Ising model on the fluorite lattice, with J₁, J₂, W and h

The infinite fluorite lattice has sites (0,0,0) of type A and (1,1,−1), (1,1,1) of type B, repeated with periods (2,2,0), (2,0,2) and (0,2,2), with metric R² = x² + y² + z². Each site has a spin σ = ±1, and H = Σ J σᵢσⱼ + Σ W σᵢσⱼσₖ − Σ h σᵢ, counting each pair once, with couplings labelled by symmetry class. W acts on every image of the triangle (0,0,0), (2,2,0), (1,1,1) (4 per site).

class | R² | example | pairs per site
1 | 3 | (0,0,0) to (1,1,1), A–B | 8/3
2 | 4 | (−1,1,1) to (1,1,1), B–B | 2

Bound the ground-state energy per site, E₀, for (J₁, J₂, W, h) = (4, 3, 1, 44), (4, 1, 1, 12) and (4, −1, 2, 25).

With spatial averages M = ⟨σ⟩, C = ⟨σᵢσⱼ⟩ and T = ⟨σᵢσⱼσₖ⟩, the energy per site is E = (8/3)J₁C₁ + 2J₂C₂ + 4WT − (1/3)hM_A − (2/3)hM_B. An inequality that holds in every state of a small cluster can be averaged over all the cluster's symmetry images. That makes it a linear constraint on these moments in any configuration, periodic or not. Below, a, b, c, … are the values on a cluster's sites, in order, and brackets give the classes of their pairs. Each step adds a constraint that the last optimum violates, and minimizes E again. The steps were picked from a wider search, with the final certificate known.

For (4, 3, 1, 44), E = −(44/3)M_A − (88/3)M_B + (32/3)C₁ + 6C₂ + 4T. Term by term, E ≥ −194/3 at the moments (M_A, M_B, C₁, C₂, T) = (1, 1, −1, −1, −1).
On the pair a (0,0,0), b (1,1,1) [types AB; in class 1], L₁ = ⟨(1−a)(1−b)⟩ = 1 − M_A − M_B + C₁ ≥ 0. It was −2 at the last optimum; now linear programming gives E ≥ −130/3 at (1, 1, 1, −1, −1).
On (−1,1,1), (1,1,1) [types BB; in class 2], L₂ = ⟨(1−a)(1−b)⟩ = 1 − 2M_B + C₂ ≥ 0. It was −2; now E ≥ −94/3 at (1, 1, 1, 1, −1).
On the triangle a (0,0,0), b (2,2,0), c (1,1,1) [types AAB], add these lines, whose means follow the arrows:
  −(a + b) → −2M_A
  −(ac + bc) → −2C₁
  2abc → 2T
Over 2³ states the least sum is −2, so L₃ = 1 − M_A − C₁ + T ≥ 0. It was −2; now E ≥ −82/3 at (0, 1, 0, 1, −1).
On the tetrahedron a (0,0,0), b (2,2,0), c (1,1,1), d (2,0,2) [types AABA], add:
  −c → −M_B
  abc + acd + bcd → 3T
Over 2⁴ states the least sum is −2, so L₄ = 2 − M_B + 3T ≥ 0. It was −2; now E ≥ −26 at (1/3, 1, 1/3, 1, −1/3).
On the centred tetrahedron a (0,0,0), b (2,2,0), c (1,1,1), d (2,0,2), e (0,2,2) [types AABAA], add:
  −(a + b + d + e) → −4M_A
  −4c → −4M_B
  −(ac + bc + cd + ce) → −4C₁
  2(abc + acd + ace + bcd + bce + cde) → 12T
Over 2⁵ states the least sum is −8, so L₅ = 2 − M_A − M_B − C₁ + 3T ≥ 0. It was −2/3; now E ≥ −76/3 at (1/2, 1, 1/2, 1, 0).
The certificate is E + 76/3 = (38/3)L₁ + 6L₂ + L₃ + L₅ + (11/3)(1 − M_B), in which no term is negative. From above, a search of periodic cells suggests σ = −1 only at (0,0,0), with periods (4,0,0), (0,4,0), (0,0,4) (12-site cell). Per cell 8 of 32 and 0 of 24 pairs are antiparallel, which matches the optimum, so E₀ = −76/3.
Relative to the ordering energy (a uniformly random configuration’s energy minus this one’s), 76/3, the gap went 155%, 71%, 24%, 7.9%, 2.6%, 0, and dropping one constraint reopens it to 97% (L₁), 47% (L₂), 2.6% (L₃) or 2.6% (L₅). For general couplings the multipliers are (8J₁ + h)/6 on L₁, 2J₂ on L₂, (h − 8J₁ − 8W)/4 on L₃, (8J₁ + 24W − h)/12 on L₅ and (7h − 24J₁ − 48J₂ − 24W)/12 on (1 − M_B). Varying h alone, the proof holds for 40 ≤ h ≤ 56. Below 40 the structure is beaten by σ = −1 only where y ≡ 0 mod 4 (6-site cell), with moments (0, 1, 0, 1, −1/3). Above 56 it is beaten by σ = +1 everywhere, with moments (1, 1, 1, 1, 1).

For (4, 1, 1, 12), E = −4M_A − 8M_B + (32/3)C₁ + 2C₂ + 4T. With L₁ to L₅, E ≥ −46/3 at (0, 0, −1, −1, −2/3).
On (0,0,0), (−1,1,1), (1,1,1) [types ABB; ab, ac in class 1; bc in 2], ⟨(a+b+c)²⟩ = 3 + 4C₁ + 2C₂ ≥ 1, as the sum is odd, so L₆ = 1 + 2C₁ + C₂ ≥ 0. It was −2; now E ≥ −14 at (−1, 1, −1, 1, −1/3).
On the sites of L₃, add:
  a + b → 2M_A
  ac + bc → 2C₁
  2abc → 2T
Over 2³ states the least sum is −2, so L₇ = 1 + M_A + C₁ + T ≥ 0. It was −4/3; now E ≥ −34/3 at (0, 1/2, −1/2, 0, −1/2).
On the rhombus a (1,1,−1), b (0,0,0), c (2,2,0), d (1,1,1) [types BAAB], add:
  −(a + d) → −2M_B
  ab + ac + bd + cd → 4C₁
  2ad → 2C₂
  abc + bcd → 2T
Over 2⁴ states the least sum is −2, so L₈ = 1 − M_B + 2C₁ + C₂ + T ≥ 0. It was −1; now E ≥ −86/9 at (−1/3, 1, −1/3, 1, −1/3).
On the sites of L₅, add:
  a + b + d + e → 4M_A
  −4c → −4M_B
  ac + bc + cd + ce → 4C₁
  2(abc + acd + ace + bcd + bce + cde) → 12T
Over 2⁵ states the least sum is −8, so L₉ = 2 + M_A − M_B + C₁ + 3T ≥ 0. It was −2/3; now E ≥ −28/3 at (−1/2, 1, −1/2, 1, 0).
The certificate is E + 28/3 = (13/3)L₁ + 3L₈ + (1/3)L₉ + (1/3)(1 − M_B) + (1 − C₂). Take σ = −1 only at (0,0,0), (2,2,0), (2,0,2), with periods (4,0,0), (0,4,0), (0,0,4) (12-site cell). Per cell 24 of 32 and 0 of 24 pairs are antiparallel, which matches the optimum, so E₀ = −28/3.
Relative to the ordering energy, 28/3, the gap went 64%, 50%, 21%, 2.4%, 0, and dropping one constraint reopens it to 79% (L₁), 16% (L₈) or 2.4% (L₉). The simpler choice of σ = −1 on type A and σ = +1 on type B has moments (−1, 1, −1, 1, 1), so the certificate's nonzero term is L₉ = 2, and it lies (1/3)·2 = 2/3 above the lower bound.

For (4, −1, 2, 25), E = −(25/3)M_A − (50/3)M_B + (32/3)C₁ − 2C₂ + 8T. With L₁ to L₉, E ≥ −64/3 at (0, 1, 0, 1, −1/3).
The certificate is E + 64/3 = (19/2)L₁ + (3/2)L₄ + (7/6)L₉ + (9/2)(1 − M_B) + 2(1 − C₂). Take σ = −1 only where y ≡ 0 mod 4 (6-site cell). Per cell 8 of 16 and 0 of 12 pairs are antiparallel, which matches the optimum, so E₀ = −64/3.
Relative to the ordering energy, 64/3, dropping one constraint reopens the gap to 53% (L₁) or 3.6% (L₉). Dropping just L₄ costs nothing. As M_A = −(1/2)L₁ − (1/2)L₄ + (1/2)L₉ + (1/2)(1 − M_B), any configuration within ε of E₀ has −(1/3)ε ≤ M_A ≤ (3/7)ε.

The searches whose results were kept took 0.8 s.